Two proposed lower bounds for 7 electrons (6 up, 1 down) in a 2D trap

In the 2D continuum and in oscillator units, 7 electrons (6 up, 1 down) have H = Σ (pᵢ² + rᵢ²)/2 + Σ 0.3/rᵢⱼ, with 21 pairs. E is the lowest energy.
Test these claims.
(a) The ground state without repulsion, at 15, has a mean rᵢⱼ² of 14/3. By Jensen's inequality E ≥ 15 + 6.3/√(14/3).
(b) Use 1/r ≥ 3/(2·2.3) − r²/(2·2.3³). Each electron's 6 partners reduce its spring constant by 1.8/2.3³, and the terms rᵢ·rⱼ average to zero, so E ≥ 15·√(1 − 1.8/2.3³) + 9.45/2.3.

Final and intermediate bounds are rounded outwards (lower ones down, upper ones up) unless marked otherwise, with their coefficients rounded in the safe direction. The gap comes from the printed bounds.

1. A determinant. Fill the unit oscillator's orbitals, labelled by right and left circular quanta: (0,0) (1,0) (0,1) (2,0) (1,1) (0,2) for spin up; (0,0) for spin down. The pair distribution follows from the form factors ⟨a|e^(ik·r)|b⟩, quoted without e^(−x/2), where x = k²/2. Each mode contributes the Laguerre polynomial Lₙ(y) on the diagonal, and the squared modulus (m!/n!)y^(n−m)[Lₘ^(n−m)(y)]² between m < n quanta, with y = x/2.
The diagonal form factors sum to 7 − 4x + x²/2, whose square is 49 − 56x + 23x² − 4x³ + x⁴/4.
Exchange removes the sum of all squared moduli, 6 + 4x² − x³ + x⁴/4 (spin up) and 1 (spin down).
Halving the rest, Σ⟨e^(ik·rᵢⱼ)⟩ = (21 − 28x + 19x²/2 − 3x³/2)e^(−x). By Fourier transformation, xʲe^(−x) adds to ⟨rˢ⟩ the Gaussian's value times (−s/2)(1 − s/2)…(j − 1 − s/2).
In Σ⟨1/rᵢⱼ⟩ the powers of x count as 1, 1/2, 3/4, 15/8 times √(π/2), which gives (21 − 14 + 57/8 − 45/16)·√(π/2) ≤ 14.179.
No particle can lose a quantum, so the centre of mass is in its ground state, and the relative motion has the oscillator energy 8 + 6 = 14, half of it kinetic.

2. The upper bound. Stretching only the relative coordinates by t gives ⟨H⟩ ≤ 1 + 7/t² + 7t² + 4.2537/t. At t = 1.07, E ≤ 19.104.

3. A bound that holds. 1/r is convex in r², so 1/r ≥ 3/(2d) − r²/(2d³) for any d > 0, which leaves a solvable oscillator. The sum of rᵢⱼ² is the particle number times the sum of squared distances from the centre of mass, so only the relative modes soften, to a frequency Ω. Here Ω² = 1 − 2.1/d³ and the constant is 9.45/d. Filling shells, the relative modes give at least 14Ω. At and near the optimized d:
d = 2: Ω = √(1 − 2.1/2³) ≥ 0.8587 and E ≥ 1 + 14·0.8587 + 9.45/2 ≥ 17.746
d = 2.3: Ω = √(1 − 2.1/2.3³) ≥ 0.9096 and E ≥ 1 + 14·0.9096 + 9.45/2.3 ≥ 17.843
d = 2.8: Ω = √(1 − 2.1/2.8³) ≥ 0.9509 and E ≥ 1 + 14·0.9509 + 9.45/2.8 ≥ 17.687

4. The claims.
(a) comes to about 17.916, which the bounds here don't decide. The argument fails. Jensen's inequality needs the mean rᵢⱼ² of the interacting state, which is free to expand.
(b) comes to about 17.955, which the bounds here don't decide. The argument fails. Σ rᵢ·rⱼ over pairs can be as low as −Σ rᵢ²/2, which replaces 6 by 7 for the relative modes.

Result: 17.843 ≤ E ≤ 19.104. The gap is 30.7% of the trial energy's rise above the free level, 19.104 − 15 = 4.104.